An off-centre donor in a flat parabolic dot

The confinement has ω_x = 2 and ω_y = 2. In effective atomic units and without spin, H = ½p² + 2(x − 2)² + 2y² − 1/r. Enclose E, the lowest level with even parity under y → −y, in the 2D continuum.

Bounds, including intermediate ones, are rounded outwards (lower ones down, upper ones up). Gaps and percentages come from the printed numbers.

Expanded, H = H₀ − 1/r with H₀ = ½p² + 2r² − 8x + 8. Its normal modes have Ω = 2 along x; Ω = 2 along y. So its spectrum in the sector starts at E₀ = 2.

Dropping the harmonic terms leaves the Coulomb level n = 1/2, so E ≥ −2. Giving 0.43p² to the attraction puts its level n = 1/2 at −2/0.86. Then H₀ − 0.43p² starts at 2·√0.14 ≥ 0.7483. Together, E ≥ −1.5773. From above, the trial function e^(−λr) with n, abs(m) = 1/2, 0 has ⟨H⟩ = 0.5λ² − 2λ + 8 + 3/λ², and λ = 2.4 gives E ≤ 6.6009.

To prove E ≥ ε, show that H − ε has no negative eigenvalue. For a share t of the kinetic energy, write H − ε = [t(p² + λ²)/2 − 1/r] + W. The bracket is diagonal in the Sturmians, which are Coulomb functions with the common exponent λ and ⟨1/r⟩ = 1. Its entries are tλn − 1, with n = radial nodes + |m| + ½, so only the first few are negative. If W ≥ 0, then W ≥ WP(PWP)⁻¹PW for any projector P (Aronszajn), and with P on a few Sturmians that leaves a finite matrix. For one function φ, with w = ⟨s, Wφ⟩ on each Sturmian s, the determinant changes sign, so that one negative eigenvalue is lifted, if ⟨φ, Wφ⟩ + Σw²/(tλn − 1) < 0. Sturmians left out of a table have w = 0.

Take t = 0.22, λ = 3.5 and ε = 0.4. Then H₀ − 0.11p² starts at 2·√0.78 ≥ 1.7663. That is at least ε + tλ²/2 = 1.7475, so W ≥ 0. For the single Sturmian φ with n, abs(m) = 1/2, 0,
  Wφ = [1.365/r + 1.475 + 2r² − 8x]φ.
The table has each operator's element between s and φ at λ = 1. By scaling, w is their sum with the weights 1.475/3.5 ≈ 0.42143, 2/3.5³ ≈ 0.046647 and −8/3.5² ≈ −0.65306, plus 1.365 for s = φ.
s (n, abs(m)) | overlap | r² | x | w | tλn − 1 | w²/(tλn − 1)
1/2, 0 | 1/2 | 3/4 | 0 | 1.611 | −0.615 | −4.220
3/2, 0 | −1/2 | −9/4 | 0 | −0.3157 | 0.155 | 0.6430
3/2, 1 | 0 | 0 | 3/4 | −0.4898 | 0.155 | 1.548
5/2, 0 | 0 | 9/4 | 0 | 0.1050 | 0.925 | 0.012
5/2, 1 | 0 | 0 | −√3/4 | 0.2828 | 0.925 | 0.08646
7/2, 0 | 0 | −3/4 | 0 | −0.03499 | 1.695 | 7.2e-4
The last column and ⟨φ, Wφ⟩ = 1.611 add up to −0.32 < 0. That lifts the bracket's only negative entry, so E ≥ 0.4.

Now P takes all Sturmians with n ≤ N. The upper bound is Rayleigh–Ritz's in the same shells, with its own λ, and both are checked in interval arithmetic.
N | functions | λ | t | lower | upper | gap/binding | seconds, given λ
1/2 | 1 | 3.5 | 0.22 | 0.4 | 6.7 | 12 | 0.01
3/2 | 3 | 3 | 0.152 | 1.15 | 4.4 | 6.1 | 0.03
5/2 | 6 | 2.6 | 0.141 | 1.37 | 2.9 | 2.9 | 0.03
9/2 | 15 | 2.6 | 0.124 | 1.452 | 1.78 | 0.62 | 0.04
13/2 | 28 | 3 | 0.0969 | 1.4645 | 1.524 | 0.11 | 0.05
19/2 | 55 | 3 | 0.09646 | 1.46698 | 1.4708 | 0.0072 | 0.09
27/2 | 105 | 4 | 0.05911 | 1.467109 | 1.467165 | 1.1e-4 | 0.2
39/2 | 210 | 4 | 0.0591 | 1.4671210 | 1.46712542 | 8.3e-6 | 0.5
55/2 | 406 | 6 | 0.028 | 1.46712538000 | 1.46712538018 | 3.4e-10 | 0.8
The binding energy obeys 0.53287461982 ≤ E₀ − E ≤ 0.53287462000, and relative gaps use its lower end. The earlier lower bounds fall short of the best upper one by 651% (free atom), 571% (shared kinetic energy) and 200% (one-function projection). For a host like GaN (mass 0.22, permittivity 9.5) the energy unit is 66.3 meV, so this level lies about 35.3 meV below E₀.

Perturbation theory from −2 adds 8.75 at first order, and −159/256 (|m| = 0) and −5.25 (|m| = 1) at second order. Its total, 0.879, is below the best lower bound by 110% of the binding energy.

Keeping only the lowest angular momenta, at N = 27/2 and the same λ, with t searched afresh:
max abs(m) | its weight in ψ at N = 55/2 (uncertified) | lower | upper
0 | 0.2163 | 0.3 | 6.6
1 | 0.3656 | 1.06 | 4.2
2 | 0.2323 | 1.31 | 2.6
3 | 0.1160 | 1.422 | 1.89
4 | 0.0473 | 1.458 | 1.63

The best Ritz function's moments (uncertified), with the first trial's in brackets, are ⟨1/r⟩ ≈ 0.551 (4.80), ⟨x²⟩ ≈ 3.94 (0.130), ⟨y²⟩ ≈ 0.245 (0.130) and ⟨x⟩ ≈ 1.92 (0).

Other levels, bounded the same way:
sector | level | lower | upper | level − E ≥ | ≤
odd in y | 1 | 3.50899 | 3.50900 | 2.04186 | 2.04188

Varying the offset, which leaves E₀ the same:
offset | binding at least | at most
0.2 | 3.39621 | 3.39624
1.2 | 1.44892 | 1.44893
2 | 0.53287 | 0.53288
2.6 | 0.39587 | 0.39588